A moment bootstrap for the Hubbard model on the triangular lattice at n = 1

Spin-½ electrons move on an infinite two-dimensional lattice. The bond vectors, in the lattice basis, are (1,0), (0,1), (1,1). Each site has six bonds.

  H = −Σ_bonds t T_ij + Σ_sites U d_i,

with T_ij = Σ_σ (c†_iσ c_jσ + h.c.), n_i = n_i↑ + n_i↓ and d_i = n_i↑ n_i↓. Here t = 1 and U = 4. There is n = 1 electron per site, and e is the ground-state energy per site. Which families of operators raise the lower bound on e most?

Bounds on e are rounded outwards (lower ones down, upper ones up). Gaps and percentages come from the rounded bounds.

For any operators O_a, the matrix ⟨O_a† O_b⟩ is positive semidefinite. The expectation values (moments) of a ground state averaged over the symmetries of H obey this. So the least energy of all symmetric moments that do, and that have the given density, is a lower bound, which a sum of squares certifies. Sites are named by position, so 10 is the site at (1,0). The equation of motion
  [c↑(11), H] = −[c↑(00) + c↑(01) + c↑(10) + c↑(12) + c↑(21) + c↑(22)] + 4 n↓(11) c↑(11)
suggests which O to try.

Positive density matrices on single bonds, kept throughout, give e ≥ −5.0828. At that optimum the amplitudes g = ⟨c†_i↑ c_j↑⟩ around a site have Σg² = 6 × 0.4932² ≈ 1.459, above Pauli's limit ⟨n↑⟩(1 − ⟨n↑⟩) = 0.500 × 0.500 ≈ 0.250. Operators are taken from windows: those of radius 0 to 2, counted in bonds, around the site 00 hold 1, 7 and 19 sites. Taking as O every c_i and c†_i in the largest window gives −2.0378. That optimum has Σg² = 6 × 0.175² ≈ 0.184. The site is empty, spin up, spin down or doubly occupied with probabilities 0.016, 0.484, 0.484 and 0.016, for which Cauchy–Schwarz allows 0.484(√0.016 + √0.016)² ≈ 0.031, so no state has these moments. Adding b_iσ = (2n_i,−σ − 1)c_iσ gives −1.3834. With windows of radius 0, 1 and 2 this bound is −5.0828, −1.6458 and −1.3834.

Upper bounds come from trial states. Uncorrelated sites, filled at random so as to minimize just the on-site terms, have energy 0. A Hartree–Fock state with no appreciable local spins and about equal densities on all sites gives e ≤ −0.9764. Separate strips holding 5/6 of the bonds, in matrix-product states of bond dimension 50, give e ≤ −0.8458. A gap is the distance from a lower bound to −0.9764, relative to the energy 0.9764 gained over the uncorrelated sites.

Each round now tries every remaining family and keeps the best. One-site operators fill the window of radius 2, and the others that of radius 1, which has 12 bonds. Here a pair i, j is a bond; a triple i, j, k is any three connected sites; l is two bonds from i; ñ_i = n_i − 1; S is the spin. Adjoints and all spin components are included. The 4-site ρ is the density matrix of the sites 00 01 10 11. A ground state also has ⟨[H, O]⟩ = 0, which is tried for number-conserving O of low degree whose equation needs no new moments. Trials above a size limit were skipped. Each entry is the rise of the rounded lower bound, in percent of the distance 0.4070 from −1.3834 to the upper bound, and 0 stands for anything under 0.05.
family | new moments at first | round 1 | round 2 | round 3 | round 4 | round 5
{n_i, n_i², S_i, c†_i c_j} | 77 | 0 | 0 | 0 | 0.1 | 0
{c_i c_i, c_i c_j} | 30 | 0 | 0 | 0 | 0 | 0
ñ_i c_j | 54 | 5.2 | 0.3 | 0.1 | 1.2 | kept
S_i c_j | 64 | 12.2 | kept | kept | kept | kept
c†_i c_j c_j | 55 | 0.2 | 0.4 | 0.4 | 0.7 | not tried
S_i S_j | 16 | 0 | 0 | 0 | 0 | 0
ñ_i ñ_j | 9 | 0 | 0 | 0 | 0 | 0
S_i b_j | 64 | 4.5 | 2.0 | kept | kept | kept
ñ_i b_j | 54 | 2.7 | 0.2 | 0 | 0.4 | not tried
c†_i c_j c_k | 498 | 0.4 | 1.7 | 1.4 | kept | kept
c_i c_j c_k | 148 | 0 | 0 | 0 | 0.2 | 0
S_i c_l | 66 | 0 | 1.1 | 1.2 | not tried | not tried
4-site ρ | 261 | 0.3 | 0.1 | 0.2 | 0.3 | 0.1
⟨[H, O]⟩ = 0 | 0 | no equations | no equations | no equations | 0.1 | 0.6
Once S_i c_j is in, the gain from c†_i c_j c_k grows from 0.4% to 1.7%. Once c†_i c_j c_k is in, the gain from ñ_i c_j grows from 0.1% to 1.2%. Most of what ñ_i c_j offered in round 1 is also supplied by S_i c_j. Most of what ñ_i b_j offered in round 1 is also supplied by S_i c_j.

In the ladder each row adds to those above it. The last columns are some uncertified means at one optimum. Sums and limits use their unrounded values.
added | moments | largest matrix | seconds for this solve alone | lower bound | gap | d_i | T_ij | S_i·S_j | Σg² | its Cauchy–Schwarz limit
bonds only | 10 | 4 | <0.1 | −5.0828 | 421% | 0.209 | 1.973 | −0.437 | 1.459 | 0.243
c_i | 17 | 19 | <0.1 | −2.0378 | 109% | 0.016 | 0.700 | −0.726 | 0.184 | 0.031
b_i | 31 | 38 | <0.1 | −1.3834 | 42% | 0.122 | 0.624 | −0.335 | 0.146 | 0.185
S_i c_j | 95 | 62 | 0.1 | −1.3336 | 37% | 0.146 | 0.639 | −0.085 | 0.153 | 0.207
S_i b_j | 187 | 86 | 0.3 | −1.3255 | 36% | 0.150 | 0.642 | −0.081 | 0.154 | 0.210
c†_i c_j c_k | 876 | 212 | 11 | −1.3200 | 35% | 0.151 | 0.641 | −0.074 | 0.154 | 0.211
ñ_i c_j | 961 | 236 | 13 | −1.3153 | 35% | 0.151 | 0.640 | −0.073 | 0.154 | 0.211
⟨[H, O]⟩ = 0 | 961 | 236 | 17 | −1.3128 | 34% | 0.157 | 0.647 | −0.072 | 0.157 | 0.216
A spin with six neighbours has Σ_j S_i·S_j ≥ −2. In the row 'b_i', a site holds a spin with probability 0.755, which allows −1.510, yet the sum is −2.009. The later rows respect this to 0.01.

From the bound −1.3128 after round 5, leaving out c_i costs 0.2838; b_i costs 0.0658; S_i c_j costs 0.0189; c†_i c_j c_k costs 0.0122; ñ_i c_j costs 0.0066; S_i b_j costs 0.0037; ⟨[H, O]⟩ = 0 costs 0.0025.

The gap 0.3364 of the best bound splits among the terms of H by the difference of their uncertified means:
term | coefficient per site | mean in the bound | in the best trial state | part of the gap
d_i | 4 | 0.157 | 0.250 | 0.372
T_ij | −3 | 0.647 | 0.659 | −0.036

Result: −1.3128 ≤ e ≤ −0.9764, a gap of 34%.